Charge transfer with three strictly correlated electrons on 9 sites of a Lieb lattice

A finite lattice model has three electrons, at most two per site. The sites are A (0,0), B (1,0), C (1,1), D (0,2), E (1,2), F (1,4), G (1,5), H (1,6), J (1,7). The softened Coulomb pair energy 240/(r + 1) is rounded to w = 120, 99, 80, 74, 60, 58, 48, 47, 40, 39, 34, 34, 30, 30 at squared distances r² = 1, 2, 4, 5, 9, 10, 16, 17, 25, 26, 36, 37, 49, 50. A pair on one site has w = 240. For 0 ≤ x ≤ 0.8 the mean occupations are ρ = A 0.55, B 0.4, C x, D 0.25, E 0.25, F 0.2, G 0.2, H 0.35, J 0.8 − x. A plan is a mixture of configurations (lists of occupied sites) with these means, and V(x) is the least mean repulsion of any plan.

The pair energies are
    A   B   C   D   E   F   G   H   J
A 240 120  99  80  74  47  39  34  30
B     240 120  74  80  48  40  34  30
C         240  99 120  60  48  40  34
D             240 120  74  58  47  39
E                 240  80  60  48  40
F                     240 120  80  60
G                         240 120  80
H                             240 120
J                                 240

Lower bounds. For a potential u on the sites, let c be the least of repulsion minus summed u over the 156 configurations. Averaging over a plan gives V(x) ≥ c + Σ u_i ρ_i(x), a line of slope u_C − u_J. Each u below is optimal at the stated x, and a configuration that attains c is in brackets.
1. At x = 0, u = (0, 1, 11, 23, 25, 18, 30, 64, 52) has c = 156 − 89 = 67 (AEH) and Σuρ = 86 − 41x, so V ≥ 153 − 41x.
2. At x = 0.8, u = (106, 121, 160, 119, 134, 47, 27, 14, 0) has c = 278 − 385 = −107 (ACD) and Σuρ = 189.65 + 160x, so V ≥ 82.65 + 160x.
3. Lines 1 and 2 cross at x = 0.35, where u = (52, 58, 74, 50, 57, 45, 25, 12, 0) has c = 206 − 171 = 35 (ACF) and Σuρ = 96.75 + 74x, so V ≥ 131.75 + 74x.
4. Lines 1 and 3 cross at x ≈ 0.18, where u = (24, 25, 37, 18, 20, 13, 25, 12, 0) has c = 186 − 86 = 100 (ACG) and Σuρ = 44.5 + 37x, so V ≥ 144.5 + 37x.
5. Lines 2 and 3 cross at x ≈ 0.57, where u = (106, 112, 141, 117, 124, 45, 25, 12, 0) has c = 278 − 364 = −86 (ACD) and Σuρ = 181.55 + 141x, so V ≥ 95.55 + 141x.
6. Lines 1 and 4 cross at x ≈ 0.11, where u = (11, 12, 24, 5, 7, 0, 12, 44, 32) has c = 173 − 79 = 94 (ACH) and Σuρ = 57.25 − 8x, so V ≥ 151.25 − 8x.
7. Lines 3 and 4 cross at x ≈ 0.34, where u = (24, 25, 41, 22, 24, 17, 25, 12, 0) has c = 186 − 90 = 96 (ACG) and Σuρ = 47.3 + 41x, so V ≥ 143.3 + 41x.
8. Lines 3 and 5 cross at x ≈ 0.54, where u = (52, 58, 87, 63, 70, 45, 25, 12, 0) has c = 206 − 184 = 22 (ACF) and Σuρ = 103.25 + 87x, so V ≥ 125.25 + 87x.
9. Lines 2 and 5 cross at x ≈ 0.68, where u = (106, 121, 150, 117, 124, 45, 25, 12, 0) has c = 278 − 373 = −95 (ACD) and Σuρ = 185.15 + 150x, so V ≥ 90.15 + 150x.
10. Lines 1 and 6 cross at x ≈ 0.05, where u = (13, 14, 24, 5, 7, 0, 12, 46, 34) has c = 173 − 83 = 90 (ACH) and Σuρ = 61.45 − 10x, so V ≥ 151.45 − 10x.

Upper bounds. At both ends, and wherever the highest line changes, a plan attains it:
x = 0: 0.2 AEJ + 0.2 AGJ + 0.2 BDH + 0.15 AFJ + 0.1 BHJ + 0.05 BDJ + 0.05 BFJ + 0.05 EHJ costs 0.2·144 + 0.2·149 + 0.2·155 + 0.15·137 + 0.1·184 + 0.05·143 + 0.05·138 + 0.05·208 = 153.
Lines 1 and 10, x = 1.55/31 = 0.05: 0.25 AEJ + 0.25 BDH + 0.2 AGJ + 0.1 AFJ + 0.1 BFJ + 0.05 BHJ + 0.05 CHJ costs 0.25·144 + 0.25·155 + 0.2·149 + 0.1·137 + 0.1·138 + 0.05·184 + 0.05·194 = 150.95.
Lines 10 and 6, x = 0.2/2 = 0.1: 0.25 AEJ + 0.25 BDH + 0.2 AGJ + 0.15 BFJ + 0.05 ACH + 0.05 AFJ + 0.05 CHJ costs 0.25·144 + 0.25·155 + 0.2·149 + 0.15·138 + 0.05·173 + 0.05·137 + 0.05·194 = 150.45.
Lines 6 and 4, x = 6.75/45 = 0.15: 0.25 AEJ + 0.25 BDH + 0.15 AGJ + 0.15 BFJ + 0.1 ACH + 0.05 AFJ + 0.05 CGJ costs 0.25·144 + 0.25·155 + 0.15·149 + 0.15·138 + 0.1·173 + 0.05·137 + 0.05·162 = 150.05.
Lines 4 and 7, x = 1.2/4 = 0.3: 0.25 AEJ + 0.25 BDH + 0.15 ACG + 0.15 BFJ + 0.1 ACH + 0.05 AFJ + 0.05 CGJ costs 0.25·144 + 0.25·155 + 0.15·186 + 0.15·138 + 0.1·173 + 0.05·137 + 0.05·162 = 155.6.
Lines 7 and 3, x = 11.55/33 = 0.35: 0.25 AEJ + 0.25 BDH + 0.2 ACG + 0.15 BFJ + 0.1 ACH + 0.05 CFJ costs 0.25·144 + 0.25·155 + 0.2·186 + 0.15·138 + 0.1·173 + 0.05·154 = 157.65.
Lines 3 and 8, x = 6.5/13 = 0.5: 0.2 ACG + 0.15 ACF + 0.15 BDJ + 0.15 BEH + 0.1 ACH + 0.1 AEJ + 0.1 BDH + 0.05 CFJ costs 0.2·186 + 0.15·206 + 0.15·143 + 0.15·162 + 0.1·173 + 0.1·144 + 0.1·155 + 0.05·154 = 168.75.
Lines 8 and 5, x = 29.7/54 = 0.55: 0.2 ACF + 0.2 ACG + 0.2 BEH + 0.15 BDJ + 0.1 ACH + 0.05 AEJ + 0.05 BDH + 0.05 CDJ costs 0.2·206 + 0.2·186 + 0.2·162 + 0.15·143 + 0.1·173 + 0.05·144 + 0.05·155 + 0.05·172 = 173.1.
Lines 5 and 9, x = 5.4/9 = 0.6: 0.25 BEH + 0.2 ACF + 0.2 ACG + 0.15 BDJ + 0.1 ACH + 0.05 ACD + 0.05 CDJ costs 0.25·162 + 0.2·206 + 0.2·186 + 0.15·143 + 0.1·173 + 0.05·278 + 0.05·172 = 180.15.
Lines 9 and 2, x = 7.5/10 = 0.75: 0.25 BEH + 0.2 ACF + 0.2 ACG + 0.15 BCD + 0.1 ACH + 0.05 ACD + 0.05 CDJ costs 0.25·162 + 0.2·206 + 0.2·186 + 0.15·293 + 0.1·173 + 0.05·278 + 0.05·172 = 202.65.
x = 0.8: 0.2 ACF + 0.2 ACG + 0.2 BCD + 0.2 BEH + 0.1 ACH + 0.05 ACE + 0.05 CDH costs 0.2·206 + 0.2·186 + 0.2·293 + 0.2·162 + 0.1·173 + 0.05·293 + 0.05·186 = 210.65.
Mixing neighbouring plans attains it in between, so V is exact throughout. Its greatest sag below its end-to-end chord is 20.57, and relative to that the largest gap was 92% with 2 lines, 29% with 3, 10% with 4, 9.0% with 5, 3.5% with 6 to 8 and 0.46% with 9.

At a kink two potentials are optimal, so their difference stops a combination of counts n from fluctuating:
x | slope | in every optimal plan
0.05 | −41 → −10 | n(ABC) = 1
0.1 | −10 → −8 | n(ABHJ) = 2
0.15 | −8 → 37 | n(HJ) = 1
0.3 | 37 → 41 | n(CDEF) = 1
0.35 | 41 → 74 | 33n(BCE) + 28n(ADF) = 61
0.5 | 74 → 87 | n(CDE) = 1
0.55 | 87 → 141 | n(FGHJ) = 1
0.6 | 141 → 150 | n(BC) = 1
0.75 | 150 → 160 | 4n(CE) − n(ABJ) = 3
For any bias b between 87 and 141, V(x) − bx is least at x = 0.55.